Slowest relaxation of exchange of quanta between equally spaced levels

N particles react by
A + C ⇌ 2B, k = 1 forward, 1 back
A + D ⇌ B + C, k = 1 forward, 1 back
A + E ⇌ B + D, k = 1 forward, 1 back
A + E ⇌ 2C, k = 2 forward, 2 back
A + F ⇌ B + E, k = 1 forward, 3 back
A + F ⇌ C + D, k = 1 forward, 3 back
B + D ⇌ 2C, k = 1 forward, 1 back
B + E ⇌ C + D, k = 2 forward, 2 back
B + F ⇌ C + E, k = 1 forward, 3 back
B + F ⇌ 2D, k = 1 forward, 3 back
C + E ⇌ 2D, k = 1 forward, 1 back
C + F ⇌ D + E, k = 1 forward, 3 back
D + F ⇌ 2E, k = 1 forward, 3 back
at rates k·nn′/N, or k·n(n − 1)/N for like reactants. Bound the master equation's least nonzero decay rate Δ, over all compositions, as N → ∞.

All bounds are rounded outwards (lower ones down, upper ones up). The percentage width comes from the printed bounds.

Write dp/dt = −Hp/N. Detailed balance holds at A:B:C:D:E:F = 1:1:1:1:1:3, so H is similar to a sum of positive terms hᵢⱼ, one for each pair of particles. It conserves n(B) + 2n(C) + 3n(D) + 4n(E) + 5n(F). Two particles: H = [[1,−2], [−1,2]] on AC,BB; H = [[1,−1], [−1,1]] on AD,BC; H = [[3,−1,−4], [−1,2,−2], [−2,−1,6]] on AE,BD,CC; H = [[2,−3,−3], [−1,5,−2], [−1,−2,5]] on AF,BE,CD; H = [[2,−3,−6], [−1,4,−2], [−1,−1,8]] on BF,CE,DD; H = [[1,−3], [−1,3]] on CF,DE; H = [[1,−6], [−1,6]] on DF,EE; and H = 0 on any other pair. So a pair term has norm 9.

Upper bounds. The fractions obey a′ = −ac − ad − 3ae − 2af + b² + bc + bd + 3be + 2c² + 3cd, b′ = 2ac + ad + ae + af − 2b² − bc − 2bd − 5be − 2bf + c² + 2cd + 3ce + 3d², c′ = −ac + ad + 4ae + af + b² − bc + 2bd + 2be + bf − 6c² − 5cd − 4ce − cf + d² + 3de, d′ = −ad + ae + af + bc − 2bd + 2be + 2bf + c² − 5cd + 2ce + cf − 8d² − 3de − df + 3e², e′ = −3ae + af + bd − 5be + bf + 2c² + 2cd − 4ce + cf + d² − 3de + 2df − 6e², f′ = −2af + 3be − 2bf + 3cd + 3ce − cf + 3d² + 3de − df + 3e². Near an equilibrium, linear observables are eigenfunctions up to an error of order 1/√N, so each nonzero eigenvalue x of the linearized dynamics is at least Δ. Among the species present, its matrix is minus the Jacobian. For absent species it is instead minus the rate matrix of one such particle in that background, which counts as lost when a reaction leaves two of them. A search for equilibria with low x gave these examples. By composition A:B:C:D:E:F,
1:0:0:0:0:0 has [[0,0,0,0,0,0], [0,0,0,0,0,0], [0,0,1,0,0,0], [0,0,0,1,0,0], [0,0,0,0,3,0], [0,0,0,0,0,2]], x²(x − 1)²(x − 2)(x − 3) = 0, so Δ ≤ 1.
0:0:0:0:0:1 has [[2,0,0,0,0,0], [0,2,0,0,0,0], [0,0,1,0,0,0], [0,0,0,1,0,0], [0,0,0,0,0,0], [0,0,0,0,0,0]], x²(x − 1)²(x − 2)² = 0, so Δ ≤ 1.
1024:256:64:16:4:3 has [[98,−604,464,576,2304,2048], [−151,1146,−1964,−736,64,−512], [29,−491,2147,−1260,−4400,−1216], [9,−46,−315,2127,−1640,−1584], [9,1,−275,−410,4704,−1376], [6,−6,−57,−297,−1032,2640]]/1367, so Δ ≤ 1.010.
1:1:1:1:1:3 has [[11,−7,−7,−3,0,2], [−7,18,−8,−7,1,1], [−7,−8,26,−3,−5,−1], [−3,−7,−3,30,−8,−3], [0,1,−5,−8,27,−5], [6,3,−3,−9,−15,6]]/8, x²(256x⁴ − 3776x³ + 20520x² − 48697x + 42570) = 0, so Δ ≤ 2.609.
1:2:4:8:16:96 has [[252,−64,−41,−13,−3,2], [−128,300,−72,−53,−3,3], [−164,−144,251,−49,−16,1], [−104,−212,−98,297,−85,−1], [−48,−24,−64,−170,245,−23], [192,144,24,−12,−138,18]]/127, so Δ ≤ 1.764.

Lower bounds. H² sums products of pair terms that coincide (≥ 0), share one particle (T) or are disjoint (R ≥ 0). If T + tR ≥ κH for n particles and some fixed t, averaging over the n-subsets of N particles gives T + tR(n − 3)/(N − 3) ≥ κH(N − 2)/(n − 2). For large N the left side is at most H², so Δ ≥ κ/(n − 2). For n = 3, κ is the least generalized eigenvalue away from the zero mode. On the worst classes of connected states on which H acts, leaving out repeated spectra:
AAC,ABB: H = [[2,−2], [−2,2]], T = [[2,−2], [−2,2]], κ = 1
AAD,ABC,BBB: H = [[2,−1,0], [−2,2,−6], [0,−1,6]], T = [[2,−2,6], [−4,7,−30], [2,−5,24]], κ² − 5κ + 3 = 0, κ = (5 − √13)/2
AAE,ABD,ACC,BBC: H = [[6,−1,−4,0], [−2,3,−2,−2], [−4,−1,8,−2], [0,−1,−2,4]], T = [[18,−4,−20,10], [−8,6,2,−6], [−20,1,34,−16], [10,−3,−16,12]], 13κ³ − 105κ² + 212κ − 117 = 0, κ = 0.9339
AAF,ABE,ACD,BBD,BCC: H = [[4,−3,−3,0,0], [−2,8,−2,−2,−4], [−2,−2,7,−2,−2], [0,−1,−1,6,−2], [0,−2,−1,−2,8]], T = [[8,−15,−12,12,18], [−10,34,−1,−14,−22], [−8,−1,26,−12,−14], [4,−7,−6,24,−10], [6,−11,−7,−10,28]], 103κ⁴ − 1288κ³ + 5147κ² − 6178κ − 1544 = 0, κ = −0.2109
ADF,AEE,BCF,BDE,CCE,CDD: H = [[4,−6,−1,−3,0,−6], [−1,12,0,−1,−4,0], [−1,0,4,−3,−6,−6], [−1,−2,−1,10,−2,−4], [0,−4,−1,−1,14,−2], [−1,0,−1,−2,−2,18]], T = [[13,−48,3,−6,48,−84], [−8,90,6,−14,−68,18], [3,36,13,−9,−66,−48], [−2,−28,−3,67,−14,−62], [8,−68,−11,−7,136,−36], [−14,18,−8,−31,−36,212]], 2340κ⁵ − 77247κ⁴ + 902251κ³ − 4390914κ² + 7668483κ − 1344941 = 0, κ = 0.1966
BFF,CEF,DDF,DEE: H = [[4,−3,−6,0], [−2,5,−2,−6], [−2,−1,10,−6], [0,−1,−2,12]], T = [[8,−9,−24,54], [−6,14,12,−66], [−8,6,40,−84], [6,−11,−28,96]], 12κ³ − 142κ² + 325κ − 196 = 0, κ = 1.013
CFF,DEF,EEE: H = [[2,−3,0], [−2,4,−18], [0,−1,18]], T = [[2,−6,54], [−4,21,−270], [2,−15,216]], κ² − 13κ + 9 = 0, κ = (13 − √133)/2
That proves nothing.
For n = 4, t = 1, κ is the least generalized eigenvalue away from the zero mode. On the worst classes of connected states on which H acts, leaving out repeated spectra:
AAAC,AABB: H = [[3,−2], [−3,2]], T + R = [[6,−4], [−6,4]], κ = 2
AAAD,AABC,ABBB: H = [[3,−1,0], [−3,3,−6], [0,−2,6]], T + R = [[6,−4,6], [−12,16,−36], [6,−12,30]], κ² − 7κ + 8 = 0, κ = (7 − √17)/2
AAAE,AABD,AACC,ABBC,BBBB: H = [[9,−1,−4,0,0], [−3,4,−2,−2,0], [−6,−1,10,−2,0], [0,−2,−4,5,−12], [0,0,0,−1,12]], T + R = [[54,−8,−40,10,0], [−24,14,4,−10,24], [−60,2,76,−22,24], [30,−10,−44,36,−168], [0,2,4,−14,120]], 16κ⁴ − 391κ³ + 3160κ² − 9560κ + 9120 = 0, κ = 1.824
AAAF,AABE,AACD,ABBD,ABCC,BBBC: H = [[6,−3,−3,0,0,0], [−3,11,−2,−2,−4,0], [−3,−2,9,−2,−2,0], [0,−2,−2,7,−2,−3], [0,−4,−2,−2,10,−6], [0,0,0,−1,−2,9]], T + R = [[24,−30,−24,12,18,0], [−30,86,−2,−22,−42,30], [−24,−2,60,−18,−22,18], [12,−22,−18,42,−4,−30], [18,−42,−22,−4,80,−90], [0,10,6,−10,−30,72]], 446κ⁵ − 13229κ⁴ + 143953κ³ − 694804κ² + 1340204κ − 446168 = 0, κ = 0.4147
CFFF,DEFF,EEEF: H = [[3,−3,0], [−3,5,−18], [0,−2,18]], T + R = [[6,−12,54], [−12,44,−288], [6,−32,234]], κ² − 15κ + 20 = 0, κ = (15 − √145)/2
So Δ ≥ 0.207.

Lower bounds on Δ as n grows. Knabe's version uses only the n-particle gap ε and the pair term's norm, and the other columns are κ/(n − 2):
n | largest matrix | gap ε of H ≥ | Knabe (ε − 9)/(n − 2) | t = 0 | t = 1 | t = 100 | seconds
3 | 6 | 2.763 | none | fails (≈ −0.21) | fails (≈ −0.21) | fails (≈ −0.21) | 0.06
4 | 12 | 3.55 | none | 0.195 | 0.207 | 0.240 | 0.2
5 | 20 | 4.354 | none | 0.398 | 0.425 | 0.481 | 0.2
7 | 49 | 6 | none | 0.600 | 0.648 | 0.709 | 0.6
10 | 141 | 8.535 | none | 0.728 | 0.766 | 0.766 | 2

So 0.766 ≤ Δ ≤ 1, a width of 23% of the upper bound. A worst state (uncertified) at n = 10, t = 100 has mean composition ≈0:≈0:8:<1:6:86%, against 0:0:0:0:0:100% for the nearest tied best equilibrium above.